Three qubits on a triangle with XY exchange, and one mode with anisotropic coupling

With Pauli matrices X, Y, Z and an untruncated oscillator a, in units of a's quantum,
H = 0.5(Z₁ + Z₂ + Z₃) − 0.25(X₁X₂ + Y₁Y₂ + X₁X₃ + Y₁Y₃ + X₂X₃ + Y₂Y₃) + a†a + [(0.4X₂ + 0.2iY₂)a† + h.c.].
Bound the ground energy E from below, by sums of squares and by constraints on the ground state's moments.

Bounds are rounded outwards (lower ones down, upper ones up). Gaps and percentages come from the printed numbers.

H is real and commutes with Z₁Z₂Z₃(−1)^(a†a) and the relabelling (3 → 1, 1 → 3). A Ritz state with up to 6 quanta gives E ≤ −1.69830115, which is S ≈ 0.198 below the uncoupled level at −1.500. Dropping the square A†A with A = 0.4X₂ + 0.2iY₂ + a leaves −0.2 + 0.5(Z₁ + Z₃) + 0.66Z₂ − 0.25(X₁X₂ + Y₁Y₂ + X₁X₃ + Y₁Y₃ + X₂X₃ + Y₂Y₃), so E ≥ −1.8600, a gap of 0.82 S.

Any other squares A†A may be dropped too, if what remains acts on the qubits alone. Letting A combine a, a† and qubit operators of the same symmetry gives −1.7098, closing 93% of that gap. Further terms in A, the best pair first, with the runners-up in brackets:
Z₂a and Z₂a†: −1.69869, 99.8% closed (in their place, the pair with Z₁Z₂Z₃a would reach about −1.69874 and that with Z₁Z₃a −1.70790).

Pruned and rounded, such a certificate is H = R + Σ Qᵢⱼvᵢ†vⱼ, with Q positive semidefinite and given by its lower triangle:
v = (X₂, iY₂, X₁Z₂ + Z₂X₃, i(Y₁Z₂ + Z₂Y₃), a, a†, Z₂a, Z₂a†),
Q = [0.325; −0.264, 0.323; 0.115, −0.125, 0.068; −0.125, 0.124, −0.059, 0.063; 0.174, 0.048, −0.034, −0.032, 0.62; 0.077, −0.08, 0.034, −0.032, −0.002, 0.023; 0.023, 0.098, 0.019, 0.018, 0.014, 0, 0.347; −0.049, 0.051, −0.019, 0.018, 0, −0.014, 0.002, 0.01].
Expanding reproduces H's terms with oscillators, here up to adjoints and relabelling:
X₂a: 0.174 + 0.077 + 0.098 + 0.051 = 0.4
iY₂a: −0.023 − 0.049 − 0.048 − 0.08 = −0.2
a†a: 0.62 + 0.023 + 0.347 + 0.01 = 1
X₁a: 0.019 − 0.019 = 0
iY₁a: −0.018 + 0.018 = 0
X₁Z₂a: −0.034 + 0.034 = 0
iY₁Z₂a: 0.032 − 0.032 = 0
a²: −0.002 + 0.002 = 0
Z₂a†a: 2·0.014 − 2·0.014 = 0
What remains is R = −0.943 + 0.382(Z₁ + Z₃) − 0.386X₁X₃ − 0.376Y₁Y₃, whose lowest eigenvalue gives E ≥ −1.708. This short version closes 94% of the first gap.

Allowing every A that is linear in the oscillator is the same as minimizing ⟨H⟩ over moments of degree 2 with all ⟨A†A⟩ ≥ 0, and gives −1.69830116. An eigenstate also has ⟨[H, O]⟩ = 0.
A ground state has ⟨O†[H, O]⟩ ≥ 0 as well, since O cannot lower its energy. One case limits the fourth moment:
O = a²: ⟨0.8X₂a†²a + 0.4iY₂a†²a + 2a†²a²⟩ ≤ 0.

With O running over the products whose commutator fits the degree, and ⟨Oᵢ†[H, Oⱼ]⟩ a positive matrix, these constraints leave the bound at −1.69830116, a gap of 5.1e-8 S, both at degree 2 (67 moments, 0.2 s) and at degree 4 (161 moments, 2 s). The solver's residuals are bounded with the ground state's ‖aᵏψ‖ ≤ 0.6ᵏ, which follows from taking those powers for O. Maximizing ⟨H⟩ under all the constraints gives E ≤ −1.6983010 with no trial state.

With ⟨H⟩ held below the Ritz bound, the squares and commutators of degree 4, with the limits on fourth moments, enclose these moments of the equal mixture of ground states:
moment | optimum with squares of degree 2 (uncertified) | proved
⟨Z₁⟩ | −0.976 | [−0.9758, −0.9757]
⟨Z₂⟩ | −0.804 | [−0.8045, −0.8044]
⟨X₁X₂⟩ | 0.096 | [0.0958, 0.0959]
⟨Y₁Y₂⟩ | 0.036 | [0.0362, 0.0363]
⟨X₁X₃⟩ | 0.039 | [0.0386, 0.0387]
⟨Y₁Y₃⟩ | 0.009 | [0.0094, 0.0095]
⟨X₂a⟩ | −0.322 | [−0.3223, −0.3222]
⟨iY₂a⟩ | 0.275 | [0.2752, 0.2753]
⟨a²⟩ | 0.074 | [0.0738, 0.0739]